Lehmann's bounds on three ¹A₁ levels of He₂H₂⁴⁺ (butterfly, R = 1.5 bohr)

Two electrons move in the continuum around fixed nuclei: two equilateral triangles of side R share the edge H(1)–H(2) and have their tips at He(1) and He(2), with a dihedral angle of 120°, where R = 1.5. In atomic units Ĥ = h₁ + h₂ + 1/r₁₂, with h = −∇²/2 − 1/r_H(1) − 1/r_H(2) − 2/r_He(1) − 2/r_He(2). Energies omit the nuclear repulsion, 1/1.5 + 4·2/1.5 + 4/2.25 ≈ 7.778. The point group is C2v, with H(1) at (0.75, 0, −0.43), H(2) at (−0.75, 0, −0.43), He(1) at (0, 1.13, 0.22) and He(2) at (0, −1.13, 0.22). In the sector ¹A₁ (totally symmetric), the levels are E₀ ≤ E₁ ≤ …, with each multiplet counted once. Enclose the lowest few together.

Energy bounds are rounded outwards (lower ones and ρ down, upper ones up), and certified gaps are rounded up. Heights above E₀ and their percentages come from the printed bounds.

The states of h below −0.84 are counted by the eigenvalues above 1 of its Birman–Schwinger kernel. Expanding that in 2024 Sturmians, with a bound on the rest, shows that eigenvalue number 30 is at most 0.979, so there are only 29: 12×a₁ + 7×b₂ + 7×b₁ + 3×a₂. Gaussian orbitals |i⟩ approximate those, and 5×a₁ + 3×b₂ + 3×b₁ + a₂ more allow for correlation. Bounds on their residuals prove h ≥ Σ eᵢ|i⟩⟨i| − 0.84(1 − P), where P projects on all 41. These are the main ones used below, with their radius about the centre of charge, their mean inverse distance from each kind of centre (which shows where they sit) and their e:

orbital | √⟨r²⟩ | ⟨1/r_H(1)⟩ | ⟨1/r_He(1)⟩ | e
1a₁ | 1.15 | 0.88 | 1.10 | −4.606
1b₂ | 1.34 | 0.68 | 1.32 | −4.078
2a₁ | 1.42 | 0.95 | 0.87 | −2.994
3a₁ | 1.7 | 0.62 | 0.72 | −2.391
4a₁ | 2.3 | 0.52 | 0.52 | −2.021
5a₁ | 2.3 | 0.53 | 0.46 | −1.659
6a₁ | 3.1 | 0.43 | 0.40 | −1.438

Without repulsion a configuration has its bare energy, the sum of its e. A state with an electron outside P is only known to lie above −4.606 − 0.84 = −5.446, a ceiling on every bound from these orbitals. Bazley's projection restores part of the repulsion: by Cauchy–Schwarz, 1/r₁₂ is at least the operator that is (Q r₁₂ Q)⁻¹ on a set Q of configurations and 0 elsewhere, so that replacement lowers every level.

Alone in Q, a configuration is lifted by 1/⟨r₁₂⟩, which is less than its true ⟨1/r₁₂⟩, while the others stay at their bare energies. The lowest few are:

sector | configuration | bare | ⟨r₁₂⟩ | bare + 1/⟨r₁₂⟩ | ⟨1/r₁₂⟩
¹A₁ | (1a₁)² | −4.606 − 4.606 = −9.212 | 1.477 | −8.53 | 0.899
¹A₁ | (1b₂)² | −4.078 − 4.078 = −8.156 | 1.666 | −7.56 | 0.931
¹A₁ | 1a₁ 2a₁ | −4.606 − 2.994 = −7.600 | 1.566 | −6.96 | 0.897
¹A₁ | 1a₁ 3a₁ | −4.606 − 2.391 = −6.997 | 1.803 | −6.44 | 0.759
¹A₁ | 1a₁ 4a₁ | −4.606 − 2.021 = −6.627 | 2.398 | −6.21 | 0.554
¹A₁ | 1a₁ 5a₁ | −4.606 − 1.659 = −6.265 | 2.424 | −5.85 | 0.497
¹A₁ | 1a₁ 6a₁ | −4.606 − 1.438 = −6.044 | 3.105 | −5.72 | 0.417

That projection supplies a ρ ≤ Eₙ. Take the lowest n Ritz functions ψ of K correlated Gaussians, with upper bounds λ and residuals r = (Ĥ − λ)ψ. If their matrix of (Ĥ − x)(Ĥ − ρ) has k negative eigenvalues, then at least k levels lie between x and ρ, so Eₙ₋ₖ > x. That is Lehmann's bound. Even with half its kinetic energy, h is certified to stay above −7. So with T the electrons' kinetic energy and any s > 0, Ĥ + c ≥ (T + s)/2 for c = 14 + s/2. Dividing the product by Ĥ + c gives a weighted bound, in which (ρ + c)μ takes the place of ‖r‖² when x is near λ, for a certified μ ≥ 2⟨r|(T + s)⁻¹|r⟩. For comparison, "one by one" estimates the gap from applying that to single functions from the top down, each taking as its ρ the better of the result for the level above and Bazley's bound on it.

¹A₁ has 17·18/2 (a₁⊗a₁) + 10·11/2 (b₂⊗b₂) + 10·11/2 (b₁⊗b₁) + 4·5/2 (a₂⊗a₂) = 273 configurations. With Q made from the lowest orbitals:

orbitals | size of Q | E₀ ≥ | E₁ ≥ | E₂ ≥ | E₃ ≥
1 | 1 | −8.535 | −8.156 | −7.600 | −6.997
2 | 2 | −8.512 | −7.600 | −7.452 | −6.997
3 | 4 | −8.507 | −7.451 | −6.997 | −6.869
4 | 5 | −8.501 | −7.448 | −6.997 | −6.865
6 | 12 | −8.484 | −7.431 | −6.864 | −6.398
9 | 17 | −8.483 | −7.427 | −6.850 | −6.394
13 | 34 | −8.479 | −7.415 | −6.835 | −6.390
29 | 140 | −8.474 | −7.405 | −6.821 | −6.365
35 | 202 | −8.462 | −7.388 | −6.801 | −6.330
41 | 273 | −8.454 | −7.366 | −6.773 | −6.325

Take n = 3, ρ = −6.325, s = 2 and c = 15. In brackets is each Ritz value's gap to its weighted lower bound, with both rounded outwards:

K | λ₀ | λ₁ | λ₂ | seconds
6 | −8.314 (2.512) | −7.202 (1.995) | −6.568 (2.336) | 0.6
12 | −8.391 (0.341) | −7.279 (1.362) | −6.660 (1.289) | 1.3
24 | −8.419 (0.070) | −7.304 (0.210) | −6.700 (0.632) | 3.2
48 | −8.424 (0.016) | −7.313 (0.041) | −6.712 (0.152) | 9.7
96 | −8.4259 (0.0029) | −7.3150 (0.0073) | −6.715 (0.030) | 29
192 | −8.42611 (0.00045) | −7.3153 (0.0014) | −6.7158 (0.0054) | 110

At K = 192, the certified gaps compare with the estimates from the matrix's diagonal alone:

level | ‖r‖²/(ρ − λ) | unweighted gap | μ(ρ + c)/(ρ − λ) | weighted gap | one by one
E₀ | 0.266/2.10111 ≈ 0.13 | 0.13 | 0.000107·8.675/2.10111 ≈ 0.00044 | 0.00045 | 0.00074
E₁ | 0.326/0.9903 ≈ 0.33 | 0.33 | 0.000149·8.675/0.9903 ≈ 0.0013 | 0.0014 | 0.0021
E₂ | 0.286/0.3908 ≈ 0.73 | 0.74 | 0.000240·8.675/0.3908 ≈ 0.0053 | 0.0054 | 0.0053

level | leading configurations (uncertified) | best enclosure | height above E₀
E₀ | (1a₁)² 92%, (1b₂)² 6% | [−8.42656, −8.42611] | —
E₁ | (1b₂)² 77%, 1a₁ 2a₁ 13% | [−7.3167, −7.3153] | [1.10941, 1.11126] (±0.083%)
E₂ | 1a₁ 2a₁ 78%, (1b₂)² 10% | [−6.7212, −6.7158] | [1.70491, 1.71076] (±0.17%)